Critical couplings of two, three and many bosons with the attraction r·e^(−r) + r²e^(−2r)

In the 3D continuum (ħ = 1), N bosons have H = Σ pᵢ²/2 − gΣ v(rᵢⱼ), with v = r·e^(−r) + r²e^(−2r). Let g(N) be the infimum of the g at which H takes negative values. Bound g(3), and compare with g(2).

Final and intermediate bounds are rounded outwards (lower ones down, upper ones up), with the terms of ⟨v⟩ rounded down and the closing ranges of g inwards. Gaps come from the printed bounds.

1. Reduction to a pair. Since Σ pᵢ² ≥ Σ (pᵢ − pⱼ)²/N, H is at least 2/N of a sum of two-body Hamiltonians with coupling Ng/2. So g(N) ≥ 2g(2)/N. As v ≥ 0, by Birman and Schwinger 1/g(2) is the largest eigenvalue of the s-wave kernel K = √v(r)·min(r, r′)·√v(r′) on r > 0. No eigenvalue is negative, so the largest lies between tr K²/tr K and √(tr K²) ≤ tr K.

2. The trace. tr K = ∫rv dr = 2 + 3/8 = 19/8, so g(2) ≥ 0.4210 and g(3) ≥ 2·0.4210/3 = 421/1500 ≥ 0.2806.

3. The trace of the square. tr K² = 2∫vI dr, where I = ∫₀ʳ s²v ds = 27/4 − (6 + 6r + 3r² + r³)e^(−r) − (3/4 + 3r/2 + 3r²/2 + r³ + r⁴/2)e^(−2r). Collecting equal exponents, tr K² = 2(27/4 − 51/16 − 595/324 − 297/2048) ≈ 3.1621. So 0.5623 ≤ 1/√(tr K²) ≤ g(2) ≤ tr K/tr K² ≤ 0.7511, and g(3) ≥ 2·0.5623/3 ≥ 0.3748.

4. Three bosons. In exp(−(1/8)(r₁₂ + r₁₃ + r₂₃)), integrating out the third particle gives r₁₂ the density (r²/56 + r³/224 + r⁴/2688)e^(−r/2), so ⟨v⟩ ≥ 0.021164 + 0.014109 + 0.003919 + 0.004388 + 0.002194 + 0.000438 = 0.046212. By parts, the kinetic energy for each pair is (1/8)⟨1/r⟩ = 5/224, and ⟨H⟩ < 0 once g⟨v⟩ exceeds it. So g(3) ≤ (5/224)/0.046212 ≤ 0.4831.

5. Many bosons. With all in e^(−r/3), r₁₂ has the density (r²/54 + r³/81 + 2r⁴/729)e^(−2r/3), so ⟨v⟩ ≥ 0.0144 + 0.02304 + 0.01536 + 0.003295 + 0.004119 + 0.002059 = 0.062273. The relative kinetic energy is (1/18)(N − 1), against gN(N − 1)⟨v⟩/2. So N·g(N) ≤ (1/9)/0.062273 ≤ 1.785, while step 1 gives N·g(N) ≥ 1.1246.

Result: 0.3748 ≤ g(3) ≤ 0.4831. Relative to the lower bound on g(2), 0.5623, the gaps are 36.0% (trace) and 19.3% (trace of the square). For 0.4831 < g < 0.5623, three bind and two don't. For 0.357 < g < 0.3748, five have negative energy and three don't. Numerically g(2) ≈ 0.5710 (uncertified).

Second case. N bosons have H = Σ pᵢ²/2 − gΣ v(rᵢⱼ), with v = r·e^(−r) + 4r²e^(−2r).

1. Reduction to a pair. As in the last case.

2. The trace. tr K = ∫rv dr = 2 + 3/2 = 7/2, so g(2) ≥ 0.2857 and g(3) ≥ 2·0.2857/3 ≥ 0.1904.

3. The trace of the square. tr K² = 2∫vI dr, where I = ∫₀ʳ s²v ds = 9 − (6 + 6r + 3r² + r³)e^(−r) − (3 + 6r + 6r² + 4r³ + 2r⁴)e^(−2r). Collecting equal exponents, tr K² = 2(9 + 33/8 − 595/81 − 297/128) = 35863/5184. So 0.3801 ≤ 1/√(tr K²) ≤ g(2) ≤ tr K/tr K² ≤ 0.5060, and g(3) ≥ 2·0.3801/3 = 0.2534.

4. Three bosons. In exp(−(1/6)(r₁₂ + r₁₃ + r₂₃)), integrating out the third particle gives r₁₂ the density (8r²/189 + 8r³/567 + 8r⁴/5103)e^(−2r/3), so ⟨v⟩ ≥ 0.03291 + 0.02633 + 0.00877 + 0.03013 + 0.01883 + 0.00470 = 0.12167. By parts, the kinetic energy for each pair is (1/6)⟨1/r⟩ = 5/126, and ⟨H⟩ < 0 once g⟨v⟩ exceeds it. So g(3) ≤ (5/126)/0.12167 ≤ 0.3262.

5. Many bosons. With all in e^(−0.4r), r₁₂ has the density (0.032r² + 0.0256r³ + 64r⁴/9375)e^(−0.8r), so ⟨v⟩ ≥ 0.01828 + 0.03251 + 0.02408 + 0.01784 + 0.02549 + 0.01457 = 0.13277. The relative kinetic energy is 0.08(N − 1), against gN(N − 1)⟨v⟩/2. So N·g(N) ≤ 0.16/0.13277 ≤ 1.206, while step 1 gives N·g(N) ≥ 0.7602.

Result: 0.2534 ≤ g(3) ≤ 0.3262. Relative to the lower bound on g(2), 0.3801, the gaps are 35.7% (trace) and 19.2% (trace of the square). For 0.3262 < g < 0.3801, three bind and two don't. For 0.2412 < g < 0.2534, five have negative energy and three don't. Numerically g(2) ≈ 0.3858 (uncertified).

Third case. N bosons have H = Σ pᵢ²/2 − gΣ v(rᵢⱼ), with v = r·e^(−r) + 12r²e^(−2r).

1. Reduction to a pair. As in the last case.

2. The trace. tr K = ∫rv dr = 2 + 9/2 = 13/2, so g(2) ≥ 0.1538 and g(3) ≥ 2·0.1538/3 = 769/7500 ≥ 0.1025.

3. The trace of the square. tr K² = 2∫vI dr, where I = ∫₀ʳ s²v ds = 15 − (6 + 6r + 3r² + r³)e^(−r) − (9 + 18r + 18r² + 12r³ + 6r⁴)e^(−2r). Collecting equal exponents, tr K² = 2(15 + 321/8 − 595/27 − 2673/128) = 42181/1728. So 0.2024 ≤ 1/√(tr K²) ≤ g(2) ≤ tr K/tr K² ≤ 0.2663, and g(3) ≥ 2·0.2024/3 = 253/1875 ≥ 0.1349.

4. Three bosons. In exp(−(1/6)(r₁₂ + r₁₃ + r₂₃)), integrating out the third particle gives r₁₂ the density (8r²/189 + 8r³/567 + 8r⁴/5103)e^(−2r/3), so ⟨v⟩ ≥ 0.03291 + 0.02633 + 0.00877 + 0.09040 + 0.05650 + 0.01412 = 0.22903. By parts, the kinetic energy for each pair is (1/6)⟨1/r⟩ = 5/126, and ⟨H⟩ < 0 once g⟨v⟩ exceeds it. So g(3) ≤ (5/126)/0.22903 ≤ 0.1733.

5. Many bosons. With all in e^(−r/2), r₁₂ has the density (r²/16 + r³/16 + r⁴/48)e^(−r), so ⟨v⟩ ≥ 0.02343 + 0.04687 + 0.03906 + 0.07407 + 0.12345 + 0.08230 = 0.38918. The relative kinetic energy is (1/8)(N − 1), against gN(N − 1)⟨v⟩/2. So N·g(N) ≤ (1/4)/0.38918 ≤ 0.6424, while step 1 gives N·g(N) ≥ 0.4048.

Result: 0.1349 ≤ g(3) ≤ 0.1733. Relative to the lower bound on g(2), 0.2024, the gaps are 35.0% (trace) and 19.0% (trace of the square). For 0.1733 < g < 0.2024, three bind and two don't. For 0.1285 < g < 0.1349, five have negative energy and three don't. Numerically g(2) ≈ 0.2051 (uncertified).